The mixture A₃B₂C₂ in a three-dimensional trap, with Coulomb forces

Three bosons A of mass 4, two bosons B of mass 2 and two bosons C of mass 1 move in ℝ³, each with p²/2m + ½mx² (ħ = ω = 1). A pair at distance r has V = 0.25/r for AA, V = 0.5/r for AB, V = 0.25/r for AC, V = 1/r for BB, V = 0.5/r for BC and V = 0.25/r for CC. E is the ground-state energy.

Bounds, including those on the pairs' levels, are rounded outwards (lower ones down, upper ones up). The gap and its percentage come from the printed numbers.

The total mass is 12 + 4 + 2 = 18. Post's identity makes H − 3/2 a sum of pair terms ½wp² + ½kr² + V, with k = mm′/18 and w = (m + m′)²/(18mm′). Bazley's projection certifies their levels.
pair | number | k | w | √(wk) | first order | level ≥
AA | 3 | 8/9 | 2/9 | 0.44444 | 0.6667 + 0.3989 | 1.0281
AB | 6 | 4/9 | 1/4 | 0.3333 | 0.5000 + 0.6515 | 1.0382
AC | 6 | 2/9 | 25/72 | 0.2778 | 0.4167 + 0.2523 | 0.6450
BB | 1 | 2/9 | 2/9 | 0.2222 | 0.3333 + 1.1284 | 1.1098
BC | 4 | 1/9 | 1/4 | 0.16667 | 0.2500 + 0.4607 | 0.6092
CC | 1 | 1/18 | 2/9 | 0.1111 | 0.1667 + 0.1995 | 0.3335
So E ≥ 1.5 + 3 × 1.0281 + 6 × 1.0382 + 6 × 0.6450 + 1.1098 + 4 × 0.6092 + 0.3335 = 18.5636.

The internal kinetic energy of A₃, B₂ and C₂ can be reshared, since any normalized mix of pᵢ − P/N, pⱼ − P′/N′ and two species' relative momentum is conjugate to r, with P and P′ their total momenta. A share s from N bosons of total mass M gives like pairs w = 4s/M, and n unlike pairs √w = Σ√(s(N − 1)²/Mn) + √((M + M′)²/18MM′n). A gives 0.7 (was 2/3) to AA, 0.18 (was 2/9) to AB and 0.12 (was 1/9) to AC; B gives 0.7 (was 2/3) to AB, 0.19 (was 2/9) to BB and 0.11 (was 1/9) to BC; C gives 0.74 (was 2/3) to AC, 0.17 (was 2/9) to BC and 0.09 (was 1/9) to CC (1.3 s to optimize).
pair | w, rounded down | √(wk) | first order | level ≥
AA | 0.7 × 1/3 ≥ 0.23333 | 0.4554 | 0.6831 + 0.3941 | 1.0413
AB | [√(0.18 × 1/18) + √(0.7 × 1/24) + √(4/81)]² ≥ 0.24305 | 0.32867 | 0.4930 + 0.6561 | 1.0333
AC | [√(0.12 × 1/18) + √(0.74 × 1/12) + √(49/648)]² ≥ 0.36598 | 0.2852 | 0.4278 + 0.2490 | 0.6539
BB | 0.19 × 1 ≥ 0.19000 | 0.20548 | 0.3082 + 1.1734 | 1.0939
BC | [√(0.11 × 1/16) + √(0.17 × 1/8) + √(1/16)]² ≥ 0.22914 | 0.15956 | 0.2393 + 0.4708 | 0.6021
CC | 0.09 × 2 ≥ 0.18000 | 0.1000 | 0.1500 + 0.2103 | 0.3217
Now E ≥ 1.5 + 3 × 1.0413 + 6 × 1.0333 + 6 × 0.6539 + 1.0939 + 4 × 0.6021 + 0.3217 = 18.5711.

From above take exp(−½Σar²), with a = 0.7 for AA, 0.28 for AB, 0.18 for AC, 0.026 for BB, 0.045 for BC and 0.033 for CC. A pair has ⟨r²⟩ = (3/2)R and ⟨1/r⟩ = 2/√(πR), where R is its resistance in a network of conductances a. Modes within A have stiffness 3 × 0.7 + 2 × 0.28 + 2 × 0.18 = 3.02, within B have stiffness 3 × 0.28 + 2 × 0.026 + 2 × 0.045 = 0.982 and within C have stiffness 3 × 0.18 + 2 × 0.045 + 2 × 0.033 = 0.696. Energies are rounded up.
pair | R | (3/4)a(1/m + 1/m′) | (3/4)kR | ⟨V⟩ | all such pairs
AA | 2/3.02 ≈ 0.6623 | 0.2625 | 0.4416 | 0.3467 | 3.1524
AB | (2/3)/3.02 + (1/2)/0.982 + 1/1.8343 ≈ 1.2751 | 0.1575 | 0.4251 | 0.4997 | 6.4938
AC | (2/3)/3.02 + (1/2)/0.696 + 1/1.243 ≈ 1.744 | 0.1688 | 0.2907 | 0.2137 | 4.0392
BB | 2/0.982 ≈ 2.037 | 0.0195 | 0.3395 | 0.7907 | 1.1497
BC | (1/2)/0.982 + (1/2)/0.696 + 1/0.8374 ≈ 2.422 | 0.0507 | 0.2019 | 0.3626 | 2.4608
CC | 2/0.696 ≈ 2.8736 | 0.0495 | 0.1198 | 0.1665 | 0.3358
With the centre of mass, E ≤ 19.1317.

So 18.5711 ≤ E ≤ 19.1317. The gap 0.5606 is 7.3% of the trial state's Σ|⟨V⟩| = 7.73, and resharing gained little. Gaussians of the unrounded widths overshoot the reshared levels by totals of 0.0337 for AA, 0.2068 for AB, 0.0474 for AC, 0.1063 for BB, 0.1334 for BC and 0.0116 for CC, leaving 0.0214 for the trial state's extra kinetic energy and rounding.

Scaling every V gives:
V for AB | A's share to AB | Post | reshared | upper
0.1/r | 0.2 | 12.362 | 12.366 | 12.402
2/r | 0.2 | 35.051 | 35.051 | 38.411